Diffusion coefficient of an exclusion process with longer or concerted jumps

Each site of an infinite chain is empty (0) or holds a particle (1). Strings of adjacent sites change at these rates:
0101 ⇌ 0011: 4 both ways
1100 ⇌ 1010: 4 both ways
1101 ⇌ 1011: 4 both ways
100 ⇌ 001: 1 both ways
In equilibrium the sites are independent, and 0, 1 have probabilities 3/4, 1/4. Particles are conserved, so there is no gap: if nothing else is conserved, hydrodynamics predicts that a wave of small wave number k relaxes at the rate Dk². Bound the Green–Kubo coefficient D.

Bounds are rounded outwards (lower ones down, upper ones up). Percentages come from the printed bounds, and the one after “at least” is rounded down.

The density is 1/4, and the particle number's variance per site is χ = 3/16. By the Varadhan–Spohn formula, Dχ is the infimum of ΣPc(d + δG)². The sum is over the forward moves, of probability P, rate c and particle displacement d, and δG is the change in any weighted count G of local patterns. G = 0 gives Dχ ≤ (9/256)(4) + (9/256)(4) + (3/256)(4) + (9/64)(4) = 57/64, so D ≤ 19/4.

Upper bounds. Let N count a pattern, with * for any site. Scaling one count optimally removes b²/A, where b = ΣPc·d·δG and A = ΣPc·δG². For G = N(1*11) − N(11*1), the flux Pc, in units of 1/262144, splits by (d, δG) as (1, −1): 30240, (1, 0): 43248, (1, 1): 8640, (1, 2): 3888, (2, −2): 81, (2, −1): 3132, (2, 0): 30438, (2, 1): 3132, (2, 2): 81. The distinct gains from a pattern of up to 4 sites that contains no 0, alone or less its mirror image:
G | b | A | D ≤
N(1*11) | −27/1024 | 927/8192 | 4.718
N(1*11) − N(11*1) | −27/512 | 1917/8192 | 4.687

Lower bounds. Take other reversible rates a, of either sign, on the same moves, such that forward minus backward rates in a window equal h(window less its last site) − h(window less its first). Then ΣPa·δG = 0 for every G, and Cauchy–Schwarz gives Dχ ≥ (ΣPad)²/Σ(Pa²/c).
With each rule padded to 4 sites (an odd extra site goes on the right), take a = 3 for 0101→0011, 3 for 1100→1010, 6 for 1101→1011, 2 for 1000→0010, 2 for 1001→0011. Then h = 2[*1*] + 3[*11] + 2[1**] − 3[1*1] + [11*], where brackets test a pattern. So Dχ ≥ (27/32)²/(423/512), and D ≥ 216/47.
With each rule padded to 6 sites (an odd extra site goes on the right), take a = 9 for 001010→000110, 6 for 001011→000111, 10 for 101010→100110, 7 for 101011→100111, 9 for 011000→010100, 10 for 011001→010101, 6 for 111000→110100, 7 for 111001→110101, 15 for 011010→010110, 12 for 011011→010111, 12 for 111010→110110, 9 for 111011→110111, 5 for 010000→000100, 5 for 010001→000101, 5 for 010010→000110, 5 for 010011→000111, 5 for 110000→100100, 5 for 110001→100101, 4 for 110010→100110, 4 for 110011→100111. Then h = 5[**1**] + 9[**11*] − 3[**111] + 5[*1***] − 9[*1*1*] + 3[*1*11] + 4[*11**] − 3[*111*] + [1*1*1] − [1*111] − [11**1] + 3[11*1*] + [11*11] − 3[111**]. So Dχ ≥ (549/256)²/(43281/8192), and D ≥ 4.642.

Optimizing over all patterns, or all such rates, within a window:
sites | independent choices of a | D ≥ | D ≤ | seconds
2 | – | – | 4.750 | 0.01
3 | – | – | 4.750 | <0.01
4 | 2 | 4.600 | 4.6867 | <0.01
5 | – | – | 4.6851 | 0.02
6 | 5 | 4.646 | 4.68442 | 0.1
7 | – | – | 4.68434 | 0.2
8 | 16 | 4.6792 | 4.68431 | 1
10 | 59 | 4.68372 | – | 1

So 4.68372 ≤ D ≤ 4.68431, a width of 0.013% of the upper bound. The uncorrelated estimate G = 0 is too high by at least 1.4%. With the same rates at other densities (a on 8 sites, G on 7):
density | bound from G = 0 | D ≥ | D ≤
1/28 | 4.138 | 4.135 | 4.136
1/10 | 4.360 | 4.344 | 4.346
1/2 | 5.000 | 4.862 | 4.875
3/4 | 4.750 | 4.663 | 4.672